An electron in a layer with an electric field and a magnetic field: hypervirial bounds

In effective atomic units, H = −½ d²/dz² + 2z + ½(z − 0.5)² acts in the 1D continuum region 0 < z < 2, with ψ = 0 on both walls. The electric force is 2, towards the left wall. A magnetic field B = 1 lies in the plane of the walls, and the momentum along them centres its parabola at z = 0.5. Use moments of the density to locate E, the lowest level, and its force on the wall at z = R = 2, meaning −∂E/∂R at fixed potential.

Bounds, including intermediate ones, are rounded outwards (lower ones down, upper ones up), and the e at which the search starts is rounded down. Gaps come from the printed numbers.

With z = 2x and e = 8E, u = ψ obeys −u″ + Qu = eu, where Q = 1 + 24x + 16x². Let ∫u² dx = 1 and w = u′(1)². For g(0) = 0, the commutator with g∂ + ∂g gives ⟨Dg⟩ = g(1)w, where Dg = ½g‴ + 2(e − Q)g′ − Q′g. So
  g = x: w = 2e − 2 − 72⟨x⟩ − 64⟨x²⟩
  g = x²: w = 4e⟨x⟩ − 4⟨x⟩ − 120⟨x²⟩ − 96⟨x³⟩
  g = x³: w = 6e⟨x²⟩ + 3 − 6⟨x²⟩ − 168⟨x³⟩ − 128⟨x⁴⟩
  g = x⁴: w = 8e⟨x³⟩ + 12⟨x⟩ − 8⟨x³⟩ − 216⟨x⁴⟩ − 160⟨x⁵⟩
  g = x⁵: w = 10e⟨x⁴⟩ + 30⟨x²⟩ − 10⟨x⁴⟩ − 264⟨x⁵⟩ − 192⟨x⁶⟩
  g = x⁶: w = 12e⟨x⁵⟩ + 60⟨x³⟩ − 12⟨x⁵⟩ − 312⟨x⁶⟩ − 224⟨x⁷⟩
  g = x⁷: w = 14e⟨x⁶⟩ + 105⟨x⁴⟩ − 14⟨x⁶⟩ − 360⟨x⁷⟩ − 256⟨x⁸⟩
  g = x⁸: w = 16e⟨x⁷⟩ + 168⟨x⁵⟩ − 16⟨x⁷⟩ − 408⟨x⁸⟩ − 288⟨x⁹⟩
If Dg > 0 inside and g(1) ≤ 0, the two sides have opposite signs, so no level has that e. Dg is linear in e, so checking two energies excludes all between. The windows below are placed knowing the levels, from local-energy bounds.

Since 0.125 + 1.5z + ½z² ≥ 0.125, and the lowest level without it is at least 1.233, E ≥ 1.358. The search therefore starts at e = 10.

g = x − 8x² + 12x³ − 6x⁴ has g(1) = −1 and
  Dg = e(2 − 32x + 72x² − 48x³) + 34 − 112x + 824x² − 1200x³ − 240x⁴ + 960x⁵.
At e = 10 that is 54 − 432x + 1544x² − 1680x³ − 240x⁴ + 960x⁵, which stays above 15 on 0 < x < 1, coming closest near x = 0.21.
At e = 17 that is 68 − 656x + 2048x² − 2016x³ − 240x⁴ + 960x⁵, which stays above 0.48 on 0 < x < 1, coming closest near x = 0.26.
This excludes 10 ≤ e ≤ 17.

g = 2x − 5x² − 18x³ + 66x⁴ − 71x⁵ + 26x⁶ has g(1) = 0 and
  Dg = e(4 − 20x − 108x² + 528x³ − 710x⁴ + 312x⁵) − 58 + 668x − 1550x² + 4536x³ − 11242x⁴ + 7872x⁵ + 5520x⁶ − 5824x⁷.
At e = 17 that is 10 + 328x − 3386x² + 13512x³ − 23312x⁴ + 13176x⁵ + 5520x⁶ − 5824x⁷, which stays above 1.3 on 0 < x < 1, coming closest near x = 0.67.
At e = 22 that is 30 + 228x − 3926x² + 16152x³ − 26862x⁴ + 14736x⁵ + 5520x⁶ − 5824x⁷, which stays above 0.73 on 0 < x < 1, coming closest near x = 0.64.
This excludes 17 ≤ e ≤ 22.

g = x − 38x² + 192x³ − 280x⁴ − 72x⁵ + 530x⁶ − 464x⁷ + 131x⁸ has g(1) = 0 and
  Dg = e(2 − 152x + 1152x² − 2240x³ − 720x⁴ + 6360x⁵ − 6496x⁶ + 2096x⁷) + 574 − 3280x + 1184x² + 5432x³ − 12096x⁴ + 79456x⁵ − 145040x⁶ + 46224x⁷ + 65336x⁸ − 37728x⁹.
At e = 34 that is 642 − 8448x + 40352x² − 70728x³ − 36576x⁴ + 295696x⁵ − 365904x⁶ + 117488x⁷ + 65336x⁸ − 37728x⁹, which stays above 1.5 on 0 < x < 1, coming closest near x = 0.51.
At e = 40 that is 654 − 9360x + 47264x² − 84168x³ − 40896x⁴ + 333856x⁵ − 404880x⁶ + 130064x⁷ + 65336x⁸ − 37728x⁹, which stays above 1 on 0 < x < 1, coming closest near x = 0.61.
This excludes 34 ≤ e ≤ 40.

Local-energy bounds show that the lowest level is the only one between e = 22 and 34, with the next Δ ≈ 32.3 higher. For each degree of g, linear programs extend chains of excluded windows inwards from those two values until the steps become small, each aimed part of the way to the known level and checked exactly. On what is left, any g with g(1) = 1 puts w between the extremes of Dg.
degree | new windows | e ≥ | e ≤ | gap/Δ | w ≥ | w ≤ | seconds
4 | 0 | 22 | 34 | 0.37 | 0 | 17 | 0.05
6 | 1 | 23 | 34 | 0.34 | 0 | 14 | 0.07
8 | 11 | 24.1 | 26.7 | 0.080 | 4.1 | 7.0 | 0.2
10 | 11 | 25.63 | 25.98 | 0.011 | 5.99 | 6.23 | 0.3
12 | 14 | 25.737 | 25.751 | 4.3e-4 | 6.069 | 6.082 | 0.5
14 | 12 | 25.74414 | 25.74496 | 2.5e-5 | 6.07599 | 6.07688 | 0.5
The best of these give 3.21801 ≤ E ≤ 3.21812, and the force w/(2R³) = w/16 lies between 0.379749 and 0.379805.

The eigenfunction has e ≈ 25.745, ⟨x⟩ ≈ 0.4200 and ⟨x²⟩ ≈ 0.2058 (uncertified), so the first relation reads w ≈ 51.490 − 2.000 − 30.240 − 13.171 ≈ 6.08.